Ising square-lattice fragment of seven spins with a mode that stretches three bonds

With Pauli matrices X, Y, Z, and no cut-off on the quanta, whose energy is the unit,
H = h + a†a + gV(a + a†), g = 0.4,
h = X₁ + X₂ + X₃ + X₄ + X₅ + X₆ + X₇ + 0.25(Z₁Z₂ + Z₁Z₄ + Z₂Z₃ + Z₃Z₄ + Z₃Z₅ + Z₃Z₇ + Z₅Z₆ + Z₆Z₇),
V = Z₁Z₂ + Z₃Z₄ + Z₆Z₇.
Enclose the lowest energy E.

Bounds are rounded outwards (lower ones down, upper ones up). Gaps come from the printed numbers.

h has the lowest level −7.128. With |A|² = A†A, dropping |a + gV|² leaves h − 0.16V² ≥ −7.678, where
V² = 3 + 2(Z₁Z₂Z₃Z₄ + Z₁Z₂Z₆Z₇ + Z₃Z₄Z₆Z₇).
The bound ignores the commutators
C = [h, V] = −2i(Y₁Z₂ + Z₁Y₂ + Y₃Z₄ + Z₃Y₄ + Y₆Z₇ + Z₆Y₇),
D = [V, C] = −4(X₁ + X₂ + X₃ + X₄ + X₆ + X₇),
C†C = 24 + 8(X₁X₂ + X₃X₄ + X₆X₇) + 8(Y₁Z₂Y₃Z₄ + Y₁Z₂Z₃Y₄ + Z₁Y₂Y₃Z₄ + Z₁Y₂Z₃Y₄ + Y₁Z₂Y₆Z₇ + Y₁Z₂Z₆Y₇ + Z₁Y₂Y₆Z₇ + Z₁Y₂Z₆Y₇ + Y₃Z₄Y₆Z₇ + Y₃Z₄Z₆Y₇ + Z₃Y₄Y₆Z₇ + Z₃Y₄Z₆Y₇).

Eigenstates have ⟨[H, Va]⟩ = ⟨(C − V)a − gV²⟩ = 0. Adding cg times this and its adjoint turns the square into |a + g(1 − c)V − gcC|², and leaves h − g²[(1 + c²)V² − c(1 − c)D + c²C†C]. Its lowest level, a lower bound on E for any c, is at least −7.520 at c = 0.05, −7.416 at 0.1, −7.367 at 0.15, −7.377 at 0.2 and −7.451 at 0.25 (near the best of eleven values tried, 70 ms in all). For c = 0.15 the operator is
h − 0.1636V² + 0.0204D − 0.0036C†C = −0.5772 + 0.9184(X₁ + X₂ + X₃ + X₄ + X₆ + X₇) + X₅ − 0.0288(X₁X₂ + X₃X₄ + X₆X₇) + 0.25(Z₁Z₂ + Z₁Z₄ + Z₂Z₃ + Z₃Z₄ + Z₃Z₅ + Z₃Z₇ + Z₅Z₆ + Z₆Z₇) − 0.0288(Y₁Z₂Y₃Z₄ + Y₁Z₂Z₃Y₄ + Z₁Y₂Y₃Z₄ + Z₁Y₂Z₃Y₄ + Y₁Z₂Y₆Z₇ + Y₁Z₂Z₆Y₇ + Z₁Y₂Y₆Z₇ + Z₁Y₂Z₆Y₇ + Y₃Z₄Y₆Z₇ + Y₃Z₄Z₆Y₇ + Z₃Y₄Y₆Z₇ + Z₃Y₄Z₆Y₇) − 0.3272(Z₁Z₂Z₃Z₄ + Z₁Z₂Z₆Z₇ + Z₃Z₄Z₆Z₇).

The adiabatic bound works with the coordinate q = (a + a†)/2 instead. The zero-point energy of an oscillator of frequency κ gives a†a ≥ (1 − κ²)q² − (1 − κ)/2, and what is left can be minimized at each q. The lowest level of h + 0.8qV is concave in q, so it lies above its chords, and its slope is at most 2.4 in size. At q = −1.4, −1.2, …, 1.4 it is at least −7.642, −7.459, −7.309, −7.195, −7.119, −7.082, −7.086, −7.129, −7.212, −7.332, −7.488, −7.677, −7.897, −8.144, −8.416. With κ = 0.55 the worst piece is −6.921 − 0.945q + 0.6975q² − 0.225, at q ≈ 0.677, so E ≥ −7.467. A finer and wider grid gives −7.463 at κ = 0.55, and a coherent state at q = 0.3 gives E ≤ −7.176.

Ritz gives −7.250 with 1 quantum, −7.2753 with 2 and −7.28197 with 4. From below, E ≥ x if every 128×128 pivot Fₙ = h + n − x − (n + 1)g²VFₙ₊₁⁻¹V is positive, where a completed square shows Fₙ ≥ n/2 for large n. With that and Ritz at 18 quanta, E is in [−7.2821675, −7.2821674] (0.6 s). Relative to the shift from h's level (≈ 0.154) the gaps are 257% (square), 55% (commutator) and 117% (adiabatic).

uncertified means | h | V² | D | C†C
lowest level at c = 0 | −7.08 | 3.76 | 23.08 | 39.61
at c = 0.15 | −7.08 | 3.70 | 22.97 | 41.37
Ritz state, with ⟨a†a⟩ ≈ 0.11 | −7.00 | 3.55 | 22.64 | 46.74

As g varies, with the lower bounds on the left:
g | square | commutator (c) | adiabatic (κ) | E | coherent state
0.1 | −7.160 | −7.142 (0.15) | −7.177 (0.94) | [−7.137, −7.136] | −7.130
0.2 | −7.257 | −7.182 (0.15) | −7.244 (0.85) | [−7.161, −7.160] | −7.135
0.3 | −7.426 | −7.253 (0.15) | −7.336 (0.75) | [−7.206, −7.205] | −7.147
0.4 | −7.678 | −7.367 (0.15) | −7.463 (0.55) | [−7.283, −7.282] | −7.176
0.6 | −8.524 | −7.872 (0.15) | −8.044 (0.15) | [−7.720, −7.719] | −7.583
0.8 | −10.063 | −9.448 (0.1) | −9.786 (0.05) | [−9.346, −9.345] | −9.297